The second electron miniband of an InGaAs-based superlattice with nine layers in 33.9 nm

At zero in-plane momentum, an electron's envelope u(z) has H = −(d/dz) p (d/dz) + V, with p = (38.1/m) meV nm² for a relative mass m. These model layers repeat without end:

layer | material | d (nm) | V (meV) | m
1 | In0.52Al0.48As | 2.5 | 520 | 0.075
2 | In0.53Ga0.47As | 6 | 0 | 0.043
3 | InP | 3 | 240 | 0.08
4 | In0.52Al0.48As | 2 | 520 | 0.075
5 | In0.53Ga0.47As | 8 | 0 | 0.043
6 | InP | 1.2 | 240 | 0.08
7 | In0.52Al0.48As | 2 | 520 | 0.075
8 | In0.53Ga0.47As | 8 | 0 | 0.043
9 | InP | 1.2 | 240 | 0.08

Enclose miniband 2 for all Bloch vectors, in meV.

All bounds are rounded outwards (lower ones down, upper ones up). Widths, gaps and percentages come from the printed bounds.

A free (Neumann) cut lets u jump, so it can only lower the levels. A hard (Dirichlet) one forces u = 0, and can only raise them. Neither leaves any dependence on the Bloch vector. Cutting all nine interfaces leaves boxes with levels V + p(jπ/d)², from j = 0 if free and j = 1 if hard. Here p ≈ 508, 886, 476.25, 508, 886, 476.25, 508, 886, 476.25 and pπ²/d² ≈ 802, 243, 522, 1253, 137, 3264, 1253, 137, 3264. Rounded outwards, the free levels start 0, 0, 0 and the hard ones 137, 137, 243.

Cutting through the middles of layers 1, 4 and 7 leaves three wells.

between layers | lowest free levels ≥ | lowest hard levels ≤
1 and 4 | 78.69 | 88.38
4 and 7 | 54.32, 222.97 | 65.65, 272.00
7 and 1 | 54.74, 224.81 | 65.18, 269.60

Sorted, these put miniband 2 in [54.74, 65.65] and miniband 3 above 78.69, which proves a gap between them.

Each level is certified by a count. A layer's solution with end values u and w gives ⟨H − E⟩ = a(u² + w²) − 2buw, where q = √(|E − V|/p), a = pq cot qd and b = pq/sin qd (hyperbolic if E < V). Adding these forms gives an exact Schur complement, a cyclic matrix in which neighbouring interfaces couple by −b (the last by +b if u is antiperiodic). So the levels below E number Σ ⌊qd/π⌋, over layers with E > V, plus that matrix's negative pivots (Wittrick–Williams).

By Floquet theory the bottom of miniband 2 is the second antiperiodic level. At E = 61.99, with p and q unrounded in the later columns:

layer | E − V | q | qd | a | b
1 | −458.01 | 0.9495 | 2.374 | 490.797 | 90.625
2 | 61.99 | 0.2645 | 1.587 | −3.804 | 234.394
3 | −178.01 | 0.6114 | 1.834 | 306.417 | 95.467
4 | −458.01 | 0.9495 | 1.899 | 504.476 | 147.740
5 | 61.99 | 0.2645 | 2.116 | −142.158 | 274.107
6 | −178.01 | 0.6114 | 0.734 | 465.648 | 363.388
7 | −458.01 | 0.9495 | 1.899 | 504.476 | 147.740
8 | 61.99 | 0.2645 | 2.116 | −142.158 | 274.107
9 | −178.01 | 0.6114 | 0.734 | 465.648 | 363.388

From the interface before layer 1, the diagonal is 956.445, 486.993, 302.613, 810.893, 362.318, 323.490, 970.124, 362.318, 323.490 and the corner entry 363.388. These rounded entries have pivots 956, 478, 188, 762, 334, 98.3, −373, 421, 0.23, of the same signs as the exact ones, so the count is 0 + 1 = 1 and the bottom is above 61.99.

The top of miniband 2 is the second periodic level. At E = 62.15:

layer | E − V | q | qd | a | b
1 | −457.85 | 0.9494 | 2.373 | 490.719 | 90.648
2 | 62.15 | 0.2648 | 1.589 | −4.289 | 234.704
3 | −177.85 | 0.6111 | 1.833 | 306.305 | 95.507
4 | −457.85 | 0.9494 | 1.899 | 504.403 | 147.766
5 | 62.15 | 0.2648 | 2.119 | −143.219 | 274.917
6 | −177.85 | 0.6111 | 0.733 | 465.589 | 363.417
7 | −457.85 | 0.9494 | 1.899 | 504.403 | 147.766
8 | 62.15 | 0.2648 | 2.119 | −143.219 | 274.917
9 | −177.85 | 0.6111 | 0.733 | 465.589 | 363.417

From the interface before layer 1, the diagonal is 956.308, 486.430, 302.016, 810.708, 361.184, 322.370, 969.992, 361.184, 322.370 and the corner entry −363.417. These rounded entries have pivots 956, 478, 187, 762, 333, 95.1, −419, 413, −0.21, of the same signs as the exact ones, so the count is 0 + 2 = 2 and the top is below 62.15.

Bisecting on the same count gives the levels for each choice of cut:

cut at | bottom ≥ | top ≤ | excess over the last row's width | time
every interface | 0 | 137 | 9.2×10⁴% | –
every barrier | 54.74 | 65.65 | 7222% | 0.5 s
middle of layer 1 only | 61.779 | 62.571 | 432% | 0.1 s on average
middle of layer 2 only | 61.987 | 62.161 | 17% | –
middle of layer 3 only | 61.995 | 62.165 | 14% | –
middle of layer 4 only | 60.64 | 65.36 | 3068% | –
middle of layer 5 only | 61.0 | 83.6 | 1.5×10⁴% | –
middle of layer 6 only | 59.4 | 75.4 | 1.1×10⁴% | –
middle of layer 7 only | 58.66 | 64.18 | 3605% | –
middle of layer 8 only | 58.4 | 83.5 | 1.7×10⁴% | –
middle of layer 9 only | 59.9 | 76.0 | 1.1×10⁴% | –
no cut | 61.996 | 62.145 | – | 0.1 s

The free cut in layer 7 loses about 3.3 at the bottom. Adding γu² just after it and subtracting γu² just before it changes nothing in the uncut crystal, but makes the bound 60.780 at γ = 720, 61.989 at γ = 1400 and 61.417 at γ = 2900 meV nm. These γ are chosen from the uncut crystal's edge state, as about half, once and twice its p(du/dz)/u ≈ 1430 there.

With no cut, the bottom is also at most 61.997 and the top at least 62.144, so the width lies in [0.147, 0.149]. Miniband 1 ends in [57.574, 57.575], so the gap below lies in [4.421, 4.423]. Miniband 3 starts in [83.594, 83.595], so the gap above lies in [21.449, 21.451].